Local energies for the quantum Fredrickson–Andersen model on a square pyramid

The bonds ⟨ij⟩ are 1–2, 1–4, 1–5, 2–3, 2–5, 3–4, 3–5, 4–5. Each site is 0 or 1 (excited, at energy δ), and at least one is excited. A site flips with amplitude −g times its number of excited neighbours. Enclose the lowest eigenvalue E₀ for
  g = 1 on site 5 and 3 elsewhere; δ = 1

Bounds are rounded outwards (lower ones down, upper ones up). Percentages come from the rounded numbers as printed.

No off-diagonal element is positive, so by Perron–Frobenius some ground state is nonnegative and has every symmetry. Up to the site permutations (1 2 3 4) and (1 3), the amplitudes (with their weights) are ψ₁ on 10000 (4), ψ₂ on 00001 (1), ψ₃ on 11000 (4), ψ₄ on 10100 (2), ψ₅ on 10001 (4), ψ₆ on 11100 (4), ψ₇ on 11001 (4), ψ₈ on 10101 (2), ψ₉ on 11110 (1), ψ₁₀ on 11101 (4), ψ₁₁ on 11111 (1). The weight w counts the configurations that share an amplitude. H is symmetric for the squared norm Σ wψ², and ⟨H⟩ = Σ wψ(Hψ)/Σ wψ². On the amplitudes, H acts as
  (Hψ)₁ = ψ₁ − 6ψ₃ − ψ₅
  (Hψ)₂ = ψ₂ − 12ψ₅
  (Hψ)₃ = −6ψ₁ + 2ψ₃ − 6ψ₆ − 2ψ₇
  (Hψ)₄ = 2ψ₄ − 12ψ₆ − 2ψ₈
  (Hψ)₅ = −ψ₁ − 3ψ₂ + 2ψ₅ − 12ψ₇ − 3ψ₈
  (Hψ)₆ = −6ψ₃ − 6ψ₄ + 3ψ₆ − 6ψ₉ − 3ψ₁₀
  (Hψ)₇ = −2ψ₃ − 12ψ₅ + 3ψ₇ − 12ψ₁₀
  (Hψ)₈ = −2ψ₄ − 6ψ₅ + 3ψ₈ − 18ψ₁₀
  (Hψ)₉ = −24ψ₆ + 4ψ₉ − 4ψ₁₁
  (Hψ)₁₀ = −3ψ₆ − 12ψ₇ − 9ψ₈ + 4ψ₁₀ − 9ψ₁₁
  (Hψ)₁₁ = −4ψ₉ − 36ψ₁₀ + 5ψ₁₁
The row sums are −6, −11, −12, −12, −17, −18, −23, −23, −24, −29, −35, so E₀ ≥ −35 (Gershgorin).

For any positive ψ, the lowest level is a weighted average of the entry-by-entry ratios Hψ/ψ, as the overlap of ψ with that nonnegative ground state shows. So the least ratio is a lower bound (Barta), while ⟨H⟩ is an upper bound. ψ = (1, 1, 1, 2, 2, 2, 3, 3, 3, 4, 5) gives Hψ = (−7, −23, −22, −26, −45, −42, −65, −79, −56, −98, −131), with ratios of about −7, −23, −22, −13, −22.5, −21, −21.67, −26.33, −18.67, −24.5, −26.2. The least gives E₀ ≥ −79/3 ≥ −26.3334, and ⟨H⟩ = (−28 − 23 − 88 − 104 − 360 − 336 − 780 − 474 − 168 − 1568 − 655)/(4 + 1 + 4 + 8 + 16 + 16 + 36 + 18 + 9 + 64 + 25) = −1528/67 ≤ −22.8059.

ψ = (1, 2, 2, 2, 4, 3, 6, 7, 5, 9, 12) gives Hψ = (−15, −46, −32, −46, −92, −72, −142, −169, −100, −216, −284), with ratios of about −15, −23, −16, −23, −23, −24, −23.67, −24.14, −20, −24, −23.67. The least gives E₀ ≥ −169/7 ≥ −24.1429, and ⟨H⟩ = (−60 − 92 − 256 − 184 − 1472 − 864 − 3408 − 2366 − 500 − 7776 − 3408)/(4 + 4 + 16 + 8 + 64 + 36 + 144 + 98 + 25 + 324 + 144) ≤ −23.5132.

Hence −24.1429 ≤ E₀ ≤ −23.5132, a gap of 2.6% of the trial energy's depth below the best unsymmetrized configuration (at 1). Numerically (uncertified) E₀ ≈ −23.6179, so the lower bound has 83% of the slack.